Delsarte–Yudin bounds for 58 particles on the sphere S³ with the exponential repulsion exp(−2.5r)

N = 58 classical particles lie on the unit sphere in ℝ⁴, and r is the chord between two. The energy E sums exp(−2.5r) over all 1653 pairs, and E₀ is its minimum.

Bounds are rounded outwards (lower ones down, upper ones up). Gaps come from the printed bounds, and shares of the gap are rounded so that they add up.

Write exp(−2.5r) as f(t), with t = x·y = 1 − r²/2. The zonal polynomials of S³ are P₁ = t, P₂ = (4t² − 1)/3, P₃ = 2t³ − t, P₄ = (16t⁴ − 12t² + 1)/5, P₅ = (16t⁵ − 16t³ + 3t)/3, P₆ = (64t⁶ − 80t⁴ + 24t² − 1)/7, P₇ = 16t⁷ − 24t⁵ + 10t³ − t, … By the addition theorem, each structure factor S_k = 1 + (1/29) Σ_pairs P_k(t) is a sum of squares. For h = Σ c_k P_k,
E = 1682 c₀ − 29 h(1) + Σ_pairs (f − h) + 29 Σ_(k≥1) c_k S_k,
so E₀ ≥ 1682 c₀ − 29 h(1) if h ≤ f and c₁, c₂, … ≥ 0.

Where should h touch f? The uniform moments are ⟨t^j⟩ = 0, 1/4, 0, 1/8, 0, 5/64, 0, 7/128, 0, … If S₁ to S_m vanished, a particle's 57 partners would have Σ t^j = 58⟨t^j⟩ − 1 = −1, 27/2, −1, 25/4, −1, 113/32, −1, 139/64, −1, … up to j = m. Rule m, the Gauss or Radau quadrature for these sums, puts w partners at each root t of a polynomial. As f's derivatives are nonnegative, its Hermite interpolant there is an h ≤ f. Each has c_k ≥ 0, and proves E₀ ≥ 29 Σ w f. The last column is the rule's own 1 + Σ w P_(m+1)(t), which no real configuration can make negative. All entries are calculated from the unrounded t and w.
m | polynomial | t (w) | f(t) | lower bound | S_(m+1)
1 | 57t + 1 | −0.018 (57) | 0.02826 | 46.7 | −18
2 | (t + 1)(112t − 25) | −1 (11.22), 0.223 (45.78) | 0.006738, 0.04433 | 61.0 | −19
3 | 106t² + 6t − 25 | −0.515 (27.87), 0.458 (29.13) | 0.01289, 0.07409 | 73.00 | −9.6
4 | (t + 1)(150t² − 38t − 25) | −1 (3.91), −0.301 (31), 0.554 (22.09) | 0.006738, 0.01773, 0.09434 | 77.13 | −9.8
5 | 44t³ + 6t² − 20t − 1 | −0.722 (13.46), −0.050 (27.66), 0.635 (15.88) | 0.009660, 0.02673, 0.1182 | 79.67 | −5.3
6 | (t + 1)(304t³ − 54t² − 114t + 9) | −1 (1.73), −0.571 (17.53), 0.077 (24.59), 0.671 (13.15) | 0.006738, 0.01190, 0.03351, 0.1315 | 80.465 | −4.3
7 | 224t⁴ + 80t³ − 138t² − 30t + 9 | −0.834 (6.56), −0.392 (18.19), 0.177 (20.8), 0.692 (11.45) | 0.008329, 0.01542, 0.04050, 0.1405 | 80.784 | −0.69
8 | (t + 1)(240t⁴ + 64t³ − 144t² − 24t + 9) | −1 (0.45), −0.790 (7.36), −0.360 (17.75), 0.190 (20.17), 0.694 (11.28) | 0.006738, 0.008826, 0.01618, 0.04150, 0.1413 | 80.805 | 4.6
At m = 9, 16t⁵ + 80t⁴ + 16t³ − 48t² − 9t + 3 has a root outside (−1, 1). Rule 8 has S₁₀ = 5.1, S₁₁ = −3.5, S₁₂ = −0.030, S₁₃ = 1.2, S₁₄ = 0.97.

For an explicit h of degree 6, round the nodes to −1, −0.6, −0.6, 0.1, 0.1, 0.7, 0.7 (doubled where h is tangent). Calculated unrounded and shown to 6 decimals, f's divided differences are
order 0: 0.006738, 0.011423, 0.011423, 0.034941, 0.034941, 0.144209, 0.144209
order 1: 0.011712, 0.015964, 0.033597, 0.065108, 0.182114, 0.465433
order 2: 0.010629, 0.02519, 0.045016, 0.195009, 0.472198
order 3: 0.013237, 0.028323, 0.115379, 0.461981
order 4: 0.013715, 0.066966, 0.266617
order 5: 0.031325, 0.153577
order 6: 0.071913
h = 0.006738 + 0.011712(t + 1) + 0.010629(t + 1)(t + 0.6) + 0.013237(t + 1)(t + 0.6)² + 0.013715(t + 1)(t + 0.6)²(t − 0.1) + 0.031325(t + 1)(t + 0.6)²(t − 0.1)² + 0.071913(t + 1)(t + 0.6)²(t − 0.1)²(t − 0.7)
= 0.029031 + 0.053498t + 0.052741t² + 0.025585t³ + 0.056947t⁴ + 0.124812t⁵ + 0.071913t⁶
= 0.054953 + 0.105294 P₁ + 0.101927 P₂ + 0.075198 P₃ + 0.045887 P₄ + 0.023402 P₅ + 0.007866 P₆.
Here f − h = (t + 1)(t + 0.6)²(t − 0.1)²(t − 0.7)² f⁽⁷⁾(ξ)/5040 ≥ 0, h(1) = 0.414527 and E₀ ≥ 80.40.

Rule 8 violates S₁₁ ≥ 0. Linear programs go further, with h ≤ f proved in interval arithmetic.
degree | k > 8 held at S_k ≈ 0 | nearest shells t (w) with w ≥ 0.01, uncertified | lower bound | next S_k ≤ −0.002 (k ≤ 26) | seconds
11 | 11 | −0.27 (12.9), 0.204 (19.1), 0.695 (11.15) | 80.816 | S₁₂ = −1.6 | 0.04
12 | 11, 12 | −0.169 (9.26), 0.216 (17.96), 0.696 (11.08) | 80.821 | S₁₃ = −1.8 | 0.05
13 | 11, 12, 13 | 0.016 (9.84), 0.262 (13.28), 0.698 (10.81) | 80.8409 | S₁₈ = −0.069 | 0.04
18 | 11, 12, 13, 18 | 0.013 (9.78), 0.261 (13.39), 0.698 (10.81) | 80.8409 | – | 0.05

The best of 1000 numerical descents has, numerically, 58 inequivalent sites, with t from −0.946 to 0.775. Its verified energy gives 80.8409 ≤ E₀ ≤ 80.9409. Random positions average 95.78, so the correlation energy (the amount that the upper bound saves) is 14.84. Relative to the correlation energy, the gap is 231% at degree 1, 134% at 2, 54% at 3, 26% at 4, 8.6% at 5, 3.2% at 6, 1.1% at 7, 0.92% at 8, 0.84% at 11, 0.81% at 12, 0.67% at 13 and 0.67% at 18.

Of the remaining gap of 0.1000, Σ (f − h) supplies 61.3% (all shares are uncertified, and from unrounded values). Here the trial's pairs are assigned to the relaxed optimum's nearest shell in t:
r | partners, relaxed | partners, trial | share of gap
0.777 | 10.8 | 11.24 | 49.1%
1.216 | 13.4 | 12.14 | 5.5%
1.405 | 9.78 | 11.24 | 0.9%
1.663 | 13.9 | 11.83 | 0.8%
1.815 | 4.85 | 6.38 | 0.7%
1.934 | 4.29 | 4.17 | 4.3%
The S_k supply 38.7%, with 9.0% from those that the next table leaves out. Forbidding P_k at degree 18 adds the last column to the relative gap. A 0 means zero within the solvers' tolerance.
k | c_k | relaxed S_k | trial S_k | share of gap | loss
1 | 0.107 | 0 | 1.3×10⁻⁹ | under 0.1% | 413%
2 | 0.104 | 0 | 9.3×10⁻⁵ | 0.3% | 200%
6 | 0.0118 | 0 | 0.014 | 4.8% | 7.2%
7 | 0.00398 | 0 | 0.047 | 5.5% | 2.0%
8 | 0 | 0.47 | 1.3 | 0% | 0
9 | 0 | 4.7 | 3.8 | 0% | 0
10 | 0 | 2.2 | 1.3 | 0% | 0
11 | 0.000900 | 0 | 0.53 | 13.7% | 0.24%
13 | 0.000479 | 0 | 0.39 | 5.4% | 0.13%

No slack term can exceed the gap, so a ground state has every r ≥ 0.3 (by interval bounds on the last f − h; the trial's least is 0.670) and S₁ ≤ 0.1000/(29c₁) ≤ 0.033, or |Σx| ≤ 1.4.